Boundary terms in a cluster bound for the extended Hubbard model on a chain with triangles, four-rings and five sites per cell at n = 1

Spin-½ electrons move on an infinite one-dimensional lattice with sites A, B, C, D and E in each cell. Each cell's bonds, with the far end's cell offset in brackets, are of four types:
  α: A–C, A–D
  β: B–D, C–E, C–E(1), D–B(1)
  γ: B–E
  δ: C–D
Coordination numbers are 2 for A, 3 for B and E, and 4 for C and D.

  H = Σ_bonds [−t T_ij + V q_i q_j] + Σ_sites (U/2) q_i²,

with T_ij = Σ_σ (c†_iσ c_jσ + h.c.) and q_i = n_i − 1. Here t = 1, V = 2 and U = 10. There is n = 1 electron per site, and e is the ground-state energy per site.

Take the clusters I = A0 B0 C0 D0 and II = C0 B1 C1 E1, with sites numbered 1 to 4 in that order. Sites are named by position, so B1 is site B of cell 1. Which equalities between the means of equivalent operators raise their lower bound on e most, once the weights of H's own terms are optimized?

Bounds are rounded outwards (lower ones down, upper ones up). Gaps and percentages come from the printed numbers.

Averaging a ground state over the lattice's symmetries keeps its energy and gives equivalent terms equal means. The equivalent sites are B ~ E and C ~ D. So if a cluster operator h has the same total coefficient, for each type of term, as one cell of H − μ Σ q_i, then 5e = ⟨h⟩, which is at least the lowest level λ of h over all sectors of particle number and Sᶻ. Each bound has its own best μ, and a cluster's means refer to a mixture of the lowest states of h with the right density. Cluster I has the bonds α 13 14, β 24, δ 34. Cluster II has the bonds β 14 34, γ 24. Equal weights on all their symmetric copies give
  h on I = −(T_13 + T_14 + T_34) − 2 T_24 + 5(q_1² + q_2²) + (10/3)(q_3² + q_4²) + 2(q_1 q_3 + q_1 q_4 + q_3 q_4) + 4 q_2 q_4 − μ[(q_1 + q_2) + (2/3)(q_3 + q_4)],
  h on II = −(T_14 + T_24 + T_34) + 2.5(q_2² + q_4²) + (5/3)(q_1² + q_3²) + 2(q_1 q_4 + q_2 q_4 + q_3 q_4) − μ[0.5(q_2 + q_4) + (1/3)(q_1 + q_3)],
and, adding the two λ, e ≥ −1.0674 at μ ≈ −0.21. The largest sector has 36 states. Some of the means that should agree are (uncertified)
  q_2² in I 0.259, q_2² in II 0.101, q_4² in II 0.342;
  q_3² in I 0.100, q_4² in I 0.281, q_1² in II 0.160;
  T_13 in I 1.065, T_14 in I 0.240;
  q_1 q_3 in I −0.076, q_1 q_4 in I −0.012;
  T_24 in I 1.719, T_14 in II 1.103;
  q_2 q_4 in I −0.250, q_1 q_4 in II −0.131;
  q_2 in I 0.013, q_2 in II −0.001, q_4 in II −0.004;
  q_3 in I −0.017, q_4 in I 0.015, q_1 in II 0.003.
The optimized weights, at μ = 0.02, round to
  h on I = −0.76 T_13 − 1.24 T_14 − 0.68 T_24 − T_34 + 5 q_1² + 0.07 q_2² + 0.86 q_3² + 6.88 q_4² + 0.39 q_1 q_3 + 3.61 q_1 q_4 + 2.68 q_2 q_4 + 2 q_3 q_4 − 0.02 q_1 + 0.16 q_2 − 0.3 q_3 + 0.02 q_4.
  h on II = −3.32(T_14 + T_34)/2 − T_24 + 0.02 q_2² + 9.91 q_4² + 2.26(q_1² + q_3²)/2 + 5.32(q_1 q_4 + q_3 q_4)/2 + 2 q_2 q_4 − 0.03 q_2 − 0.17 q_4 + 0.24(q_1 + q_3)/2.
With 0, 1, 2, … electrons the lowest levels are about 21.63, 6.10, −0.34, −1.242, −1.243, −1.242, −0.22, 5.83, 21.35 on I; 19.47, 1.62, −1.77, −2.148, −2.151, −2.144, −1.47, 2.02, 19.55 on II. The proved minima give e ≥ [−1.2429 − 2.1508]/5 ≥ −0.6788. A separate certificate, not shown, has less rounded coefficients, and its own minima over all particle numbers give −0.6785.

Upper bounds come from trial states. Uncorrelated sites, filled at random so as to minimize just the on-site terms, have energy 0. A Hartree–Fock state (local spins up to 0.48, a net spin of 0.06 per site) gives e ≤ −0.3394. Matrix-product states of bond dimension 16, 40 and 100 give e ≤ −0.3837, −0.3987 and −0.4006. A gap is the distance from a lower bound to −0.4006, relative to the energy 0.4006 gained over the uncorrelated sites.

If operators F and G are equivalent in the lattice, a multiple of F − G may be added to h, and the best one forces ⟨F⟩ = ⟨G⟩. Below, operators are averaged over the permutations generated by (1 3) in II. We write S_i for the spin at i, X_ij = Σ_σ (c†_iσ c_jσ + h.c.)(n_i,−σ − ½), Y_ij = Σ_σ (c†_iσ c_jσ + h.c.)(n_i,−σ − n_j,−σ)² and S_ij = ½ c†_i σ c_j + h.c. (σ being the Pauli matrices). For the five types of operator whose means disagree most, among simple ones on up to three orbitals, imposing just the most violated relation gives
  X_21 in II − X_23 in I, with mean 0.183: e ≥ −0.6706;
  T_12 in II − T_23 in I, with mean 0.137: e ≥ −0.6754;
  X_32 in I − X_12 in II, with mean 0.133: e ≥ −0.6726;
  Y_12 in II − Y_23 in I, with mean 0.100: e ≥ −0.6764;
  S_1·S_2 in II − S_2·S_3 in I, with mean 0.077: e ≥ −0.6771.
Each step below makes such trials and keeps the best, reoptimizing all coefficients. An arrow is a translation, and ~ another symmetry.
step | F | G | their sites | ⟨F⟩, ⟨G⟩ before | both after | lower bound | its rise as a share of the starting gap
1 | X_21 in II | X_23 in I | B1 C0 ~ B0 C0 | 0.096, −0.087 | 0.063 | −0.6706 | 2.8%
2 | q_1 q_2 in II | q_2 q_3 in I | C0 B1 ~ B0 C0 | −0.009, −0.080 | −0.050 | −0.6627 | 2.8%
3 | S_1·S_4 in II | S_2·S_4 in I | C0 E1 ~ B0 D0 | −0.314, −0.350 | −0.324 | −0.6614 | 0.5%
4 | S_3·S_14 in I | S_4·S_13 in I | C0 A0 D0 ~ D0 A0 C0 | −0.063, −0.094 | −0.076 | −0.6604 | 0.4%
5 | q_4 T_13 in I | q_3 T_14 in I | D0 A0 C0 ~ C0 A0 D0 | −0.069, −0.087 | −0.073 | −0.6600 | 0.1%
6 | Y_13 in I | Y_14 in I | A0 C0 ~ A0 D0 | 0.358, 0.346 | 0.346 | −0.6596 | 0.1%
7 | q_3 S_1·S_4 in I | q_4 S_1·S_3 in I | C0 A0 D0 ~ D0 A0 C0 | 0.018, 0.006 | 0.008 | −0.6589 | 0.3%
8 | q_2² q_3² in I | q_1² q_2² in II | B0 C0 ~ C0 B1 | 0.078, 0.067 | 0.072 | −0.6584 | 0.2%
9 | X_12 in II | X_32 in I | C0 B1 ~ C0 B0 | 0.072, 0.055 | 0.067 | −0.6581 | 0.1%
10 | X_14 in II | X_42 in I | C0 E1 ~ D0 B0 | −0.011, −0.024 | −0.012 | −0.6578 | 0.1%
11 | T_12 in II | T_23 in I | C0 B1 ~ B0 C0 | 0.004, −0.034 | −0.013 | −0.6576 | 0.1%
12 | Y_24 in I | Y_14 in II | B0 D0 ~ C0 E1 | 0.776, 0.768 | 0.775 | −0.6573 | 0.1%

At step 2 the largest mismatch, 0.074 between T_12 in II and T_23 in I, would have gained 0.0012, against 0.0079 for the one kept.

Optimizing the weights of H's terms imposes 12 relations and gives −0.6785. Whole families, with P_ij = c†_i↑ c†_i↓ c_j↓ c_j↑ + h.c. and R_kij = c†_k↑ c†_k↓ (c_i↓ c_j↑ + c_j↓ c_i↑) + h.c., add to that:
family | more relations | lower bound | share of that gap closed
+ X_ij | 8 | −0.6683 | 3.7%
+ Y_ij | 3 | −0.6692 | 3.3%
+ q_i² q_j² | 3 | −0.6710 | 2.7%
+ S_i·S_j | 3 | −0.6736 | 1.8%
+ q_i q_j | 1 | −0.6752 | 1.2%
+ T_ij | 1 | −0.6754 | 1.1%
+ P_ij | 3 | −0.6765 | 0.7%
+ S_k·S_ij | 1 | −0.6775 | 0.4%
+ q_i q_j² | 8 | −0.6778 | 0.3%
+ q_k S_i·S_j | 1 | −0.6780 | 0.2%
+ q_k T_ij | 1 | −0.6782 | 0.1%
+ the families on up to two orbitals together | 30 | −0.6560 | 8.1%
+ the families on up to three orbitals together | 36 | −0.6555 | 8.3%
The first eight families' largest mismatches at the optimized weights are X_21 in II 0.096 against X_23 in I −0.087; Y_12 in II 0.005 against Y_23 in I −0.095; q_2² q_3² in I 0.080 against q_1² q_2² in II 0.043; S_1·S_2 in II 0.158 against S_2·S_3 in I 0.081; q_1 q_2 in II −0.021 against q_2 q_3 in I −0.069; T_12 in II 0.009 against T_23 in I −0.128; P_12 in II −0.025 against P_23 in I −0.055; S_3·S_14 in I −0.052 against S_4·S_13 in I −0.082.
The families q_k² S_i·S_j, R_kij and q_k² T_ij, with three relations in all, gain next to nothing alone and have no row. The last row took 0.7 s from a warm start, and the twelve chosen relations reach 92% of its gain over their starting point.

The gap 0.2549 of the best bound splits among the terms of H by the difference of their uncertified means:
term | coefficient per site | mean in the bound | in the best trial state | part of the gap
q_i² on B and E | 2 | 0.17248 | 0.08555 | −0.1739
q_i² on C and D | 2 | 0.16497 | 0.09862 | −0.1327
T_ij on α bonds | −0.4 | 0.40018 | 0.44540 | −0.0181
T_ij on β bonds | −0.8 | 0.93964 | 0.50552 | 0.3473
q_i q_j on β bonds | 1.6 | −0.07512 | −0.02746 | 0.0763
T_ij on γ bonds | −0.2 | 0.59546 | 0.48579 | 0.0219
T_ij on δ bonds | −0.2 | 0.90381 | 0.31041 | 0.1187
q_i q_j on δ bonds | 0.4 | −0.06603 | −0.01594 | 0.0200
Three smaller terms, not listed, make up −0.0048. These approximate parts add up to 0.2547.

Result: −0.6555 ≤ e ≤ −0.4006, a gap of 64%. The lower bound comes from adding the families on up to three orbitals together, by a separate certificate that is not shown. The best mean-field energy found, −0.3394, is too high by 0.0612 to 0.3161.